A lower bound worked in full for guanidine (CH₅N₃) with its N1–C–N2–H3 dihedral at 60°, (4e, 3o)

The model geometry is C1, with these bond lengths in Å: C–N1 1.38; C–N2 1.39; C–N3 1.27; N1–H1 1.01; N1–H2 1.01; N2–H3 1.01; N2–H4 1.01; N3–H5 1.01. Angles: N2–C–N1 114°, N3–C–N1 119°, H1–N1–C 116°, H2–N1–C 112°, H3–N2–C 117°, H4–N2–C 116°, H5–N3–C 114°. Dihedrals: N2–C–N1–H1 32°, N3–C–N1–H1 −148°, H2–N1–C–N2 166°, H3–N2–C–N1 22°, H4–N2–C–N1 161°, H5–N3–C–N1 −175°. From there the two halves turn rigidly about C–N2, until the dihedral N1–C–N2–H3 is 60°. H is the Coulomb Hamiltonian of 4 electrons in the 3 natural orbitals of a singlet CASSCF/6-31G solution, with 14 inner orbitals kept full.

Orbitals (main atomic weights):
1: nonbonding; N3 2p 33%, N3 2s 30%, N1 2p 18%
2: π(C–N3); N3 2p 64%, C 2p 31%
3: π*(C–N3); C 2p 51%, N3 2p 36%

With E_pq = Σ_σ a†_pσ a_qσ, and leaving out the constant energy of the nuclei and inner orbitals, H = Σ h_pq E_pq + ½ Σ (pq|rs)(E_pq E_rs − δ_qr E_ps). The integrals below, rounded to whole millihartrees (mEh), define this finite model, whose lower bounds say nothing about the continuum. Those not related to them by permutation symmetry are zero.
h₁₁ = −1986, h₂₂ = −1754, h₃₃ = −1347, h₁₂ = 43, h₁₃ = 45, h₂₃ = 265
(11|11) = 492, (22|22) = 508, (33|33) = 519, (11|22) = 439, (11|33) = 435, (22|33) = 493
(12|12) = 39, (13|13) = 47, (23|23) = 153
(11|12) = −3, (11|13) = −12, (11|23) = −94, (12|13) = −21, (12|22) = −11, (12|23) = −6, (12|33) = −12, (13|22) = −19, (13|23) = −4, (13|33) = −22, (22|23) = −86, (23|33) = −39

Enclose its lowest singlet energy E by a trial state and a certificate short enough to check.

Energy bounds are rounded outwards (lower ones down, upper ones up), and floors on eigenvalues are rounded down. Gaps come from the printed energies.

The determinant Φ with occupations |220⟩ has E₀ = 2h₁₁ + 2h₂₂ + (11|11) + (22|22) + 4(11|22) − 2(12|12) = −4802. These orthogonal functions have its spin:
E₃₂²Φ/2, with coupling to Φ (23|23) = 153, lies −2h₂₂ + 2h₃₃ − (22|22) + (33|33) − 4(11|22) + 4(11|33) + 2(12|12) − 2(13|13) = 793 above it
E₃₁²Φ/2, with coupling to Φ (13|13) = 47, lies −2h₁₁ + 2h₃₃ − (11|11) + (33|33) − 4(11|22) + 4(22|33) + 2(12|12) − 2(23|23) = 1293 above it
On Φ and these, H − E₀ has the lower triangle [0; 153, 793; 47, 39, 1293]. The coefficients 1, −0.18, −0.03 give E ≤ −4802 − 30.6219/1.0333 ≤ −4831.63. Full CI, which is numerically exact, gives E ≤ −4831.652, so the correlation energy E₀ − E is 29.652 mEh.

On 4 electrons, H is a sum over pairs of K = (h + h′)/3 + v, where h and h′ act on the pair's two electrons and v is their repulsion. A singlet has on average 3 singlet and 3 triplet pairs. Each costs at least K's lowest eigenvalue for its spin (the D condition). The normalized pair 11 has 2×(−1986)/3 + 492 = −832.0, and 12 has (−1986 − 1754)/3 + 439 ± 39. Here are K's blocks, as rounded lower triangles, each with a floor on its eigenvalues that was proved by exact elimination.
Singlet 11, 12, 13, 22, 23, 33: [−832.0; 16.0, −768.7; 4.2, −26.7, −629.0; 39.0, 4.7, −8.5, −661.3; −29.7, −10.0, −1.7, 3.3, −387.7; 47.0, −5.7, −9.9, 153.0, 69.8, −379.0] ≥ −846.8
Triplet 12, 13, 23: [−846.7; 15.3, −723.0; −2.0, 6.3, −693.7] ≥ −848.7
So E ≥ −3×846.8 − 3×848.7 = −5086.5, a gap of 859% of the correlation energy.

Holes give the Q condition. The full shell has the Fock elements F₁₁ = −1986 + 492 + 2×439 − 39 + 2×435 − 47 = 168, F₂₂ = −1754 + 508 + 2×439 − 39 + 2×493 − 153 = 426, F₃₃ = −1347 + 519 + 2×435 − 47 + 2×493 − 153 = 828, F₁₂ = 9, F₁₃ = −21 and F₂₃ = −27, and the energy tr(h + F) = −3665. Its 2 holes have −F for h and the same repulsion, and form one singlet pair.
Singlet 11, 12, 13, 22, 23, 33: [156.00; −16.97, −116.00; 12.73, −88.00, −514.00; 39.00, −28.28, −8.49, −344.00; −29.70, −4.00, −25.00, −83.44, −608.00; 47.00, −5.66, −1.41, 153.00, −16.97, −1137.00] ≥ −1166.66
So E ≥ −3665 − 1166.66 = −4831.66, which is exact but for rounding, since any state of one pair is allowed.